Ground-state conditions on ⟨Z⟩ for the spin-1/2 XXZ model in a field on a bond-depleted pyrochlore lattice, J = (0.2, 1, 0.3, 1), Δ = 0.5, h = 2

Spins 1/2 with Pauli matrices X, Y, Z sit on an infinite pyrochlore lattice with 1/3 of its bonds removed. Its 3D cell has eight sites (A1, A2, B1, B2, C1 to C4), and B2(0,1,−1) is B2 shifted by (0,1,−1) cells. Each cell's 16 bonds form four symmetry classes:
class 1, J₁ = 0.2: B1–C1, B1–C2, B2–C3, B2–C4 (making three-site paths)
class 2, J₂ = 1: A1–B1, A1–B2, A2–B1, A2–B2(0,1,−1) (making chains)
class 3, J₃ = 0.3: A1–C2(−1,0,0), A1–C4(1,0,0), A2–C1(0,1,0), A2–C3(0,0,−1) (making three-site paths)
class 4, J₄ = 1: A1–C1, A1–C3, A2–C2, A2–C4(0,1,−1) (making three-site paths)
H = Σ J (XᵢXⱼ + YᵢYⱼ + Δ ZᵢZⱼ) − h Σ Zᵢ counts each bond once, with Δ = 0.5 and h = 2. Bound m(B), the mean of ⟨Z⟩ over the B sites, from both sides, for every periodic state that has the least energy per site, e.

Bounds and ranges are rounded outwards (lower ends down, upper ends up), and a tiny safety margin can shift even round values. Widths and percentages come from the printed numbers.

Let t₁, t₂, t₃, t₄ be the means of ⟨XX + YY⟩ over each class, z₁, z₂, z₃, z₄ those of ⟨ZZ⟩ over each class and m(A), m(B), m(C) those of ⟨Z⟩ over each letter's sites. Then e = 0.1 t₁ + 0.5 t₂ + 0.15 t₃ + 0.5 t₄ + 0.05 z₁ + 0.25 z₂ + 0.075 z₃ + 0.25 z₄ − 0.5 m(A) − 0.5 m(B) − m(C). Averaged over spin rotations about z, a bond has ⟨XX⟩ = ⟨YY⟩ = t/2. A ground state is stationary, ⟨[H, O]⟩ = 0 for any local O. It is also stable, ⟨P†[H, P]⟩ ≥ 0, as no local operator P can lower its energy (Bratteli–Kishimoto–Robinson). Both conditions are linear in the state, so they survive averaging over symmetries.

Call B1 site 0 and its neighbours C1, C2, A1, A2 sites 1 to 4. Then
  [H, X₀]/2i = −2Y₀ + 0.1 Y₀Z₁ + 0.1 Y₀Z₂ + 0.5 Y₀Z₃ + 0.5 Y₀Z₄ − 0.2 Z₀Y₁ − 0.2 Z₀Y₂ − Z₀Y₃ − Z₀Y₄
  [H, Y₀]/2i = 2X₀ − 0.1 X₀Z₁ − 0.1 X₀Z₂ − 0.5 X₀Z₃ − 0.5 X₀Z₄ + 0.2 Z₀X₁ + 0.2 Z₀X₂ + Z₀X₃ + Z₀X₄
For P = aX₀ + ibY₀, stability reads a²(2m(B) − 0.2 z₁ − z₂ − 0.2 t₁ − t₂) + 2ab(−2 + 0.2 m(C) + m(A)) + b²(2m(B) − 0.2 z₁ − z₂ − 0.2 t₁ − t₂) ≥ 0 for all real a and b. In particular a = ±b gives 4m(B) − 0.4 z₁ − 2z₂ − 0.4 t₁ − 2t₂ − 4 + 0.4 m(C) + 2m(A) ≥ 0 and 4m(B) − 0.4 z₁ − 2z₂ − 0.4 t₁ − 2t₂ + 4 − 0.4 m(C) − 2m(A) ≥ 0.
Stationarity of Y₀X₁, with equivalent strings merged and A2(0,−1,0) as site 5, is
  0.2 m(B) − 0.2 m(C) − 0.1 ⟨X₀X₁Z₂⟩ − 0.5 ⟨X₀X₁Z₄⟩ + 0.15 ⟨Y₀Y₁Z₅⟩ − ⟨Y₀Z₁Y₃⟩ − 0.3 ⟨Y₀Z₁Y₅⟩ + 0.2 ⟨Z₀X₁X₂⟩ + ⟨Z₀X₁X₃⟩ + ⟨Z₀X₁X₄⟩ = 0.

Any state bounds e from above. These repeat a unit along the given cell vectors, perhaps with commuting or disjoint gates on top, so that interval arithmetic can evaluate them on the infinite lattice.
optimized unit | repeated by | e ≤
eight unentangled spins | (1,0,0) (0,1,0) (0,0,1) | −1.8338
eight spins with 16 commuting gates exp(−iθSᶻSᶻ), one a bond, in local axes | (1,0,0) (0,1,0) (0,0,1) | −2.0699
one 16-site cluster | (1,1,0) (1,−1,0) (0,0,1) | −2.1065
one 16-site cluster joined by one 4-site gate | (2,−1,0) (1,0,1) (0,1,0) | −2.1300

The matrix ⟨P†Q⟩ over any list of operators is positive semidefinite in every state. A ground state averaged over symmetries keeps its energy, so entries can be equated under translations and 4 point operations, and many vanish or coincide by spin symmetries and time reversal. Optimizing over the remaining entries, or moments, is a semidefinite program, whose dual certificate is verified in interval arithmetic. Lists are centred on A1, B1 and C1, with 1 included, and reach is the sum of an operator's sites' distances from the centre, in bonds. This positivity uses X, Y, Z to reach 2 (51+45+45); H's own bond strings to reach 2 (24+18+12); other Pauli strings on bonds to reach 2 (48+36+24). Stability uses X, Y, Z to reach 1 (21+15+12); bond strings to reach 1 (54+36+27). The equations come from those short products O of two listed operators whose commutator needs no new moment. Each row minimizes and maximizes m(B), and also e where no trial energy is assumed.
row | constraints | moments | equations | m(B) | width, of the possible 2 | e | seconds for m(B)
1 | positivity, and e at most the unentangled state's | 631 | 0 | −0.359 to 1.000 | 68% | ≥ −2.2024 | 0.7
2 | positivity, and e at most the best trial state's | 631 | 0 | 0.311 to 0.921 | 31% | ≥ −2.2024 | 0.7
3 | positivity and stationarity, with no trial state | 631 | 15 | −1.000 to 1.000 | 100% | −2.2002 to 2.6251 | 0.5
4 | row 3, and stability for P on one site | 631 | 15 | −0.005 to 1.000 | 50% | −2.2002 to −1.4232 | 0.7
5 | row 3, and stability for sums of one-site operators | 631 | 15 | 0.252 to 0.999 | 37% | −2.2002 to −1.5642 | 0.9
6 | row 5, with bond strings in those sums | 865 | 44 | 0.386 to 0.900 | 26% | −2.2002 to −1.8895 | 2
7 | row 6 without stationarity | 865 | 0 | 0.278 to 0.931 | 33% | −2.2023 to −1.8647 | 2
8 | row 6, and e at most the best trial state's | 865 | 44 | 0.477 to 0.836 | 18% | ≥ −2.2002 | 2
9 | row 8 with longer lists | 3559 | 143 | 0.629 to 0.809 | 9.0% | ≥ −2.1767 | 47

Row 9 takes products of spins two steps apart to reach 2 (207+126+117); three-spin products to reach 2 (405+162+81) for positivity and bond strings to reach 2 (72+54+36) for stability. The trial energy alone (row 2) leaves a window of 0.61, stability and stationarity alone (row 6) leave 0.514, and together (row 8) they leave 0.359. With no wavefunction at all, the conditions prove e ≤ −1.8895, which beats the unentangled state but not the best one.

The rows' certificates aren't printed. Row 9 gives the best lower bound on e, and a trial state the best upper one. So −2.1767 ≤ e ≤ −2.1300, which is 0.2962 to 0.3429 below the unentangled state's −1.8338. Diagonalizing 16 sites with periods (1,1,0) (1,−1,0) (0,0,1) gives an uncertified −2.1743.
The result is 0.629 ≤ m(B) ≤ 0.809, from row 9. The unentangled state has 0.702, and the best trial state has 0.759. Row 8 also bounds other symmetry-averaged means:
mean | proved range
t₁ | 0.123 to 0.483
t₂ | −1.085 to −0.627
t₃ | −0.663 to 0.084
XX on A1–C2 (2 steps apart) | −0.272 to 0.192
XX on A1–B1(−1,0,0) (2 steps apart) | −0.414 to 0.292
XX on A1–B1(0,−1,0) (3 steps apart) | −0.606 to 0.482

At other fields, row 6 needs no trial state to give:
h | m(B) | e | width of e's range, relative to its lower end
0.5 | −0.901 to 0.911 | −1.4683 to −0.7613 | 48%
1 | −0.730 to 0.878 | −1.6922 to −0.9472 | 44%
1.5 | 0.026 to 0.882 | −1.9431 to −1.5152 | 22%
2.5 | 0.511 to 0.934 | −2.4670 to −2.1884 | 11%
3 | 0.567 to 0.972 | −2.7558 to −2.4935 | 9.5%
4 | 0.689 to 1.000 | −3.4480 to −3.3749 | 2.1%